8 repelling beads joined by 11 springs

Classical beads a to h move in three dimensions. Each of the springs ab, ah, bc, bd, bf, cd, de, ef, fg, fh, gh has the energy r²/2, and each of the 28 pairs of beads adds 1/r, r being their distance. Springs can cross. Enclose the lowest energy E₀.

Bounds are rounded outwards (lower ones down, upper ones up), the best c down, and energies in other dimensions up. Gaps come from the printed bounds.

For any w > 0, 1/r ≥ m(w) − wr²/2 with m = (3/2)w^(1/3), and equality at w = 1/r³. Giving each pair a weight w leaves Σ m(w) plus a quadratic form in the positions, with the matrix Ω = L − L(w), where L is the springs' graph Laplacian and L(w) that of the weights. So Ω ⪰ 0 proves E₀ ≥ Σ m(w).

Equal weights. The degrees are 2, 4, 2, 3, 2, 4, 2, 3, and det(λ − L) = λ(λ − 2)(λ − 4)²(λ⁴ − 12λ³ + 46λ² − 64λ + 28). Its lowest nonzero root, 0.8487, must cover the eigenvalue 8w of L(w), so w = 0.106 (rounded down) and E₀ ≥ 19.87.

Paths. There are 11, 12, 5 pairs at graph distances D = 1, 2, 3. Try w = c/D³. By Cauchy–Schwarz a pair's r² is at most D times the sum of r² along a shortest path, so it loads each spring there by c/D², shared equally among such paths. The loads, divided by c, are
bf: 1 + 4/4 + (8/3)/9 = 2.2963
ab ef: 1 + 3/4 + (3/2)/9 = 1.9167
bc fg: 1 + 2/4 + 2/9 = 1.7222
bd fh: 1 + 2/4 + (3/2)/9 = 1.6667
ah de: 1 + 2/4 + (7/6)/9 = 1.6296
cd gh: 1 + 1/4 = 1.25
Loads up to 1 keep Ω ⪰ 0, so c ≈ 0.4355. The unrounded c gives m ≈ 1.1370, 0.5685, 0.3790 and E₀ ≥ 21.22. Testing Ω directly allows c = 0.593, for 23.52.

Free weights. E is convex in the Gram matrix of the beads, so its minimum in 7 dimensions is easy to find, and its unrounded distances give the best w, here rounded down.
pairs | D | r | w | m
ab ef | 1 | 1.314 | 0.441 | 1.141749
ah de | 1 | 1.202 | 0.575 | 1.247328
bc fg | 1 | 1.218 | 0.552 | 1.230470
bd fh | 1 | 1.180 | 0.608 | 1.270747
bf | 1 | 1.415 | 0.353 | 1.060106
cd gh | 1 | 1.058 | 0.843 | 1.416991
ac eg | 2 | 2.355 | 0.0765 | 0.636764
ad eh | 2 | 2.486 | 0.0651 | 0.603418
af be | 2 | 1.698 | 0.204 | 0.883015
ag ce | 2 | 2.214 | 0.0921 | 0.677399
bg cf | 2 | 2.520 | 0.0624 | 0.594958
bh df | 2 | 1.903 | 0.145 | 0.788038
ae | 3 | 2.687 | 0.0515 | 0.558076
cg | 3 | 3.698 | 0.0197 | 0.405117
ch dg | 3 | 3.119 | 0.0329 | 0.480644
dh | 3 | 2.833 | 0.0439 | 0.529151
Ω has the diagonal 0.495, 1.635, 0.321, 0.687, 0.495, 1.635, 0.321, 0.687, and exact elimination finds only the positive pivots 0.495, 1.00, 0.179, 0.134, 0.209, 0.008, 0.006. So E₀ ≥ 24.4954. Weights of 14 digits (<0.01 s) give 24.503600, and with the best of 150 descents in 3D,
24.503600 ≤ E₀ ≤ 24.503601.

Relative to the upper bound, the gap is 19% with equal weights, 13% with paths, 4.0% with the best c and under 0.0001% with free weights. The relaxed optimum spans 2 dimensions (numerically), with Σx² = 11.0, 4.50 along its principal axes. In a ground state the form ½ Σ Ω_ij x_i·x_j of the 14-digit weights can't exceed their gap, 1×10⁻⁶. Past its lowest 3, the eigenvalues of that Ω exceed 0.22, so the squared distances from a plane sum to at most 1×10⁻⁵. In 1D the best found is 28.545.